Delsarte–Yudin and Cohn–Woo three-point bounds for 36 particles on the sphere S¹⁰ with the long-range repulsion −r^(3/2)

N = 36 classical particles lie on the unit sphere in ℝ¹¹, and r is the chord between two. The energy E sums −r^(3/2) over all 630 pairs, and E₀ is its minimum.

Bounds are rounded outwards (lower ones down, upper ones up). The percentages that pairs and triples leave or close come from the printed bounds.

With t = x·y = 1 − r²/2, a pair has f(t) = −(2 − 2t)^(3/4). The zonal polynomials of S¹⁰ are P₁ = t, P₂ = (11t² − 1)/10, P₃ = (13t³ − 3t)/10, P₄ = (65t⁴ − 26t² + 1)/40, … By the addition theorem, each structure factor S_k = 1 + (1/18) Σ_pairs P_k(t) is a sum of squares. For h = Σ c_k P_k,
E = 648 c₀ − 18 h(1) + Σ_pairs (f − h) + 18 Σ_(k≥1) c_k S_k,
so E₀ ≥ 648 c₀ − 18 h(1) if h ≤ f and c₁, c₂, … ≥ 0.

Where should h touch f? The uniform moments are ⟨t^j⟩ = 0, 1/11, 0, 3/143, … If S₁ to S_m vanished, a particle's 35 partners would have Σ t^j = 36⟨t^j⟩ − 1 = −1, 25/11, −1, −35/143, … up to j = m. Rule m, the Gauss or Radau quadrature for these sums, puts w partners at each root t of a polynomial. As f's derivatives are nonnegative, its Hermite interpolant there is an h ≤ f. Each has c_k ≥ 0, and proves E₀ ≥ 18 Σ w f. The last column is the rule's own 1 + Σ w P_(m+1)(t), which no real configuration can make negative. All entries are calculated from the unrounded t and w.
m | polynomial | t (w) | f(t) | lower bound | S_(m+1)
1 | 35t + 1 | −1/35 (35) | −1.718 | −1082.16 | −2.5
2 | (t + 1)(187t − 7) | −1 (2.23), 0.037 (32.77) | −2.828, −1.634 | −1077.504 | −1.6
3 | 132t² + 55t − 7 | −0.519 (7.37), 0.102 (27.63) | −2.301, −1.551 | −1076.6967 | 1.3
At m = 4, the rule has a root outside (−1, 1). Rule 3 has S₅ = 1.5, S₆ = 0.79, S₇ = 0.82, S₈ = 1.1, S₉ = 1.0, and nothing negative up to k = 16, so by duality those degrees add nothing.

For an explicit h of degree 3, round the nodes to −0.5, −0.5, 0.1, 0.1 (doubled where h is tangent). Calculated unrounded and shown to 7 decimals, f's divided differences are
order 0: −2.2795071, −2.2795071, −1.554012, −1.554012
order 1: 1.1397535, 1.2091584, 1.29501
order 2: 0.1156747, 0.1430861
order 3: 0.0456856
h = −2.2795071 + 1.1397535(t + 0.5) + 0.1156747(t + 0.5)² + 0.0456856(t + 0.5)²(t − 0.1)
= −1.6818538 + 1.2622811t + 0.1567918t² + 0.0456856t³
= −1.6676 + 1.2728239 P₁ + 0.142538 P₂ + 0.0351428 P₃.
Here f − h = (t + 0.5)²(t − 0.1)² f⁽⁴⁾(ξ)/24 ≥ 0, h(1) = −0.217095 and E₀ ≥ −1076.698.

Could real particles follow rule 3? Call its shells A, B. The polynomials ℓ_a = Σ ℓ_ak P_k that are 1 on shell a and 0 on the others are 0.1646 − 1.6101 P₁, 0.8354 + 1.6101 P₁. Sums of their products would be uniform averages, so a pair in shell c, at t, would carry 36 Σ ℓ_ak ℓ_bk P_k(t)/n_k − ℓ_a(1)δ_bc − ℓ_b(1)δ_ac triangles with the other sides a and b, where n_k = 1, 11 counts harmonics. The table uses the unrounded t and ℓ.
ab on c | Gram determinant | count
AA on A | −0.087 | −0.536
AB on A | 0.506 | 6.906
BB on A | 0.699 | 20.724
AA on B | 0.506 | 1.842
AB on B | 0.699 | 5.528
BB on B | 0.971 | 21.103
The count is negative for AA on A. About one particle, each of its B partners would see others at azimuthal cosines −0.535 (×5.528), 0.093 (×21.103), so (from the unrounded values) their structure factors on S⁹ would start 0, 0, 0.23, 1.3, 1.47, 0.77.

For three distinct particles x, y, z let u = x·y, v = x·z, p = y·z − uv and q = (1 − u²)(1 − v²). The zonal polynomials of the azimuths about x become Q₀ = 1, Q₁ = p, Q₂ = (10p² − q)/9, Q₃ = (4p³ − pq)/3, Q₄ = (56p⁴ − 24p²q + q²)/33, Q₅ = (224p⁵ − 140p³q + 15pq²)/99, … Averaged over triples, M_k[i, j] = 34⟨u^i v^j Q_k⟩ + ⟨u^(i+j) (1 − u²)^k⟩ is positive semidefinite, by the same addition theorem, and the Gram determinant requires q ≥ p². A semidefinite program adds this up to total degree D, and interval arithmetic verifies its bound.
D | moments | nearest shells t (w) with w > 0.06, uncertified | lower bound | seconds
6 | 22 | −0.52 (7.1), −0.03 (2.6), 0.11 (25.2) | −1076.6878 | 0.1
8 | 40 | −0.59 (5.2), −0.1 (6.6), 0.09 (18.3), 0.23 (4.9) | −1076.6494 | 0.2
10 | 66 | −0.58 (5.5), −4×10⁻⁵ (18.1), 0.19 (11.4) | −1076.6490 | 1.3
12 | 101 | −0.58 (5.5), 0 (18.1), 0.19 (11.4) | no gain | 0.9
14 | 146 | −0.58 (5.5), 0 (18.1), 0.19 (11.4) | no gain | 6.2

The best of 1000 numerical descents has, numerically, 2 kinds of site (20 + 16). Its pairs lie at t = −0.661 (×20), −3/5 (×40), −0.504 (×40), 0 (×320), 0.165 (×80), 0.174 (×40), 1/5 (×80), 0.322 (×10), where f = −2.461, −2.393, −2.284, −1.682, −1.469, −1.458, −1.423, −1.256 (at the unrounded t). Its verified energy gives −1076.6490 ≤ E₀ ≤ −1076.6362. Random positions average −1049.91, so the correlation energy (the amount that the upper bound saves) is 26.73. Pairs alone leave 0.23% of the correlation energy. Triples close 14.7% of that at D = 6, 78.2% at D = 8, 78.8% at D = 10, 78.8% at D = 12 and 78.8% at D = 14, leaving 0.048%.

At D = 8 the gain over pairs (uncertified) falls to 71% without M₀, 19% without M₁ and 44% without M₂. It stays above 95% without any one of q ≥ p², M₃ and M₄. At D = 14, S₁ to S₅ are 0, 0, 0, 1.4, 1.4 in the relaxed optimum (where 0 means under 10⁻⁴) and 0, 0.0018, 0, 1.5, 1.3 in the trial. On the trial, the certificate's slack comes from penalized triangles (51%), M₂ (30%), pairs off the contacts (12%) and smaller terms (7%). No pair's slack can exceed the gap, so interval bounds on it show that a ground state has every r ≥ 0.71.